Local-energy lower bounds in the M = 0⁺ sector of charges −1, −1, +2 with masses 3, 1, ∞ in a plane

Particles 1, 2 and 3 have charges −1, −1, +2 and masses 3, 1, ∞, and move in a continuous plane, with 1/r potentials. With ħ = 1,
H = p₁²/6 + p₂²/2 − 2/r₁ − 2/r₂ + 1/r₁₂,
where r₁ and r₂ are measured from particle 3.
The M = 0⁺ sector has angular momentum 0 and even parity under reflection. Its continuum starts at E∞ = −24, the 1s energy of the pair (1, 3). Bound the bottom E₁ of its spectrum from below without knowing any higher level, with gaps relative to the binding energy B = E∞ − E₁.

Bounds and the final range are rounded outwards (lower ends down, upper ends up). Gaps come from the printed numbers.

Barta's inequality. Take φ = exp(−S), which needn't be normalizable. Writing ψ = φf gives ⟨H⟩ = ∫ |φ|² Σᵢ|∇ᵢf|²/(2mᵢ) + ⟨Hφ/φ⟩, so E₁ is at least the infimum of the local energy Hφ/φ = V + Σᵢ(ΔᵢS − |∇ᵢS|²)/(2mᵢ). The poles of the potential V cancel if S's slope in each distance is exactly that pair's reduced mass times its attraction, divided by ½ (in a plane), here 3 × 2/0.5, 1 × 2/0.5 and −0.75 × 1/0.5. That gives S₀ = 12r₁ + 4r₂ − 1.5r₁₂ and, with θᵢ the angle at particle i,
Hφ/φ = −33.5 + 6 cos θ₁ + 6 cos θ₂.
This is least on a straight line, since a stationary triangle would need all three cosines' coefficients to share a strict sign. With particle 1, 2 or 3 in the middle it is −33.5, −33.5 or −21.5, so E₁ ≥ −33.5. Dropping the repulsion gives −32, which is better. From above, 140 Hylleraas terms give E₁ ≤ −26.4253, which sets the scale B ≈ 2.425.

Cubic corrections. Take S = S₀ + P/(ℓ² + r₁² + r₂²) with ℓ = 0.4, where the cubic P leaves those slopes unchanged wherever two particles meet. Hφ/φ is concave in P, so the best P solves a convex problem. Its terms were dropped one at a time, always the one least missed on a sample of triangles. The table admits them in the reverse order, and gives the best bound so far:
term added | E₁ ≥ | gap/B
r₁₂² | −33.5 | 2.9
r₁³ | −33.5 | 2.9
r₂³ | −31.88 | 2.2
r₂(r₁² − r₁₂²) | −29.21 | 1.1
r₁(r₂² − r₁₂²) | −29.05 | 1.1
r₁₂³ | −29.04 | 1.1
[r₁r₂(r₁ + r₂ − r₁₂) + r₁₂(r₁² + r₂²)/2] | −28.53 | 0.87
r₁₂(r₁² − r₂²) | −28.48 | 0.85
r₁² | −28.47 | 0.84
r₂² | −28.47 | 0.84
With all the terms, ℓ = 0.05 gives −29.68, ℓ = 0.1 gives −29.07 and ℓ = 0.9 gives −29.07.

Certificates. Clearing denominators turns Hφ/φ − E into a polynomial of degree 11, and its Bernstein coefficients are checked to be nonnegative on boxes of size and shape that cover all triangles, however large. With P's coefficients rounded, which can cost a little,
P = 0.57r₁₂² − 3.4r₁³ − 1.6r₂³ proves E₁ ≥ −31.93;
P = 0.34r₁₂² − 1.5r₁³ − 0.81r₂³ − 0.59r₂(r₁² − r₁₂²) proves E₁ ≥ −29.27;
P = 0.336r₁₂² − 2.34r₁³ − 1.52r₂³ − 0.855r₁₂³ − 0.895r₁(r₂² − r₁₂²) − 1.44r₂(r₁² − r₁₂²) + 1.57[r₁r₂(r₁ + r₂ − r₁₂) + r₁₂(r₁² + r₂²)/2] proves E₁ ≥ −28.54. On a few triangles, the local energy of S₀ compares as follows with that for the last P, whose three parts use the unrounded slopes:
r₁, r₂, r₁₂ | Hφ/φ for S₀ | S's three slopes | V | terms linear in S | quadratic term | Hφ/φ
0.1, 0.2, 0.1 | −33.5 | 11.8, 3.45, −0.905 | −20.0 | 23.0 | −30.2 | −27.2
0.1, 0.5, 0.4 | −33.5 | 12.0, 2.57, 0.00381 | −21.5 | 22.4 | −27.3 | −26.4
0.1, 0.5, 0.6 | −21.5 | 12.0, 2.85, −0.127 | −22.3 | 21.4 | −27.2 | −28.1
0.2, 0.1, 0.1 | −33.5 | 10.9, 3.98, −0.957 | −20.0 | 23.1 | −28.8 | −25.7
0.2, 0.3, 0.4 | −24.1 | 11.3, 3.51, −0.276 | −14.167 | 12.343 | −25.986 | −27.810
0.3, 0.4, 0.5 | −25.1 | 10.9, 3.39, −0.166 | −9.7 | 7.6 | −24.8 | −26.9
0.4, 0.5, 0.1 | −33.5 | 11.0, 3.33, −1.04 | 1.0 | 1.6 | −26.8 | −24.2
0.5, 0.2, 0.4 | −29.8 | 9.64, 4.34, −0.350 | −11.5 | 12.9 | −24.4 | −23.0

What holds the cubic bound down at ℓ = 0.4. The dual optimum (uncertified) is a distribution over the triangles where Hφ/φ is least. Each row merges nearby triangles and shows the heaviest:
weight | r₁, r₂, r₁₂
45% | 0.133, 0.343, 0.436
28% | 0.009, 0.204, 0.195 (flat)
12% | 0.120, ≈ 0, 0.120 (flat)
6% | infinitely large, as 1.00 : 0.65 : 0.35 (flat)
4% | infinitely large, as 1.00 : 0.53 : 0.47 (flat)
3% | infinitely large, as 0.10 : 1.00 : 0.90 (flat)
2% | all others

Higher degrees. Take S = S₀ + P/(ℓ² + r₁² + r₂²)ⁿ, with P of degree 2n + 1 and ℓ from a coarse scan:
n | coefficients | ℓ | E₁ ≥ | gap/B | seconds
1 | 10 | 0.4 | −28.47 | 0.84 | 1
2 | 40 | 0.2 | −26.74 | 0.13 | 7
3 | 98 | 0.2 | −26.5042 | 0.033 | 40
So −26.5042 ≤ E₁ ≤ −26.4253. The binding energy lies between 2.4253 and 2.5042.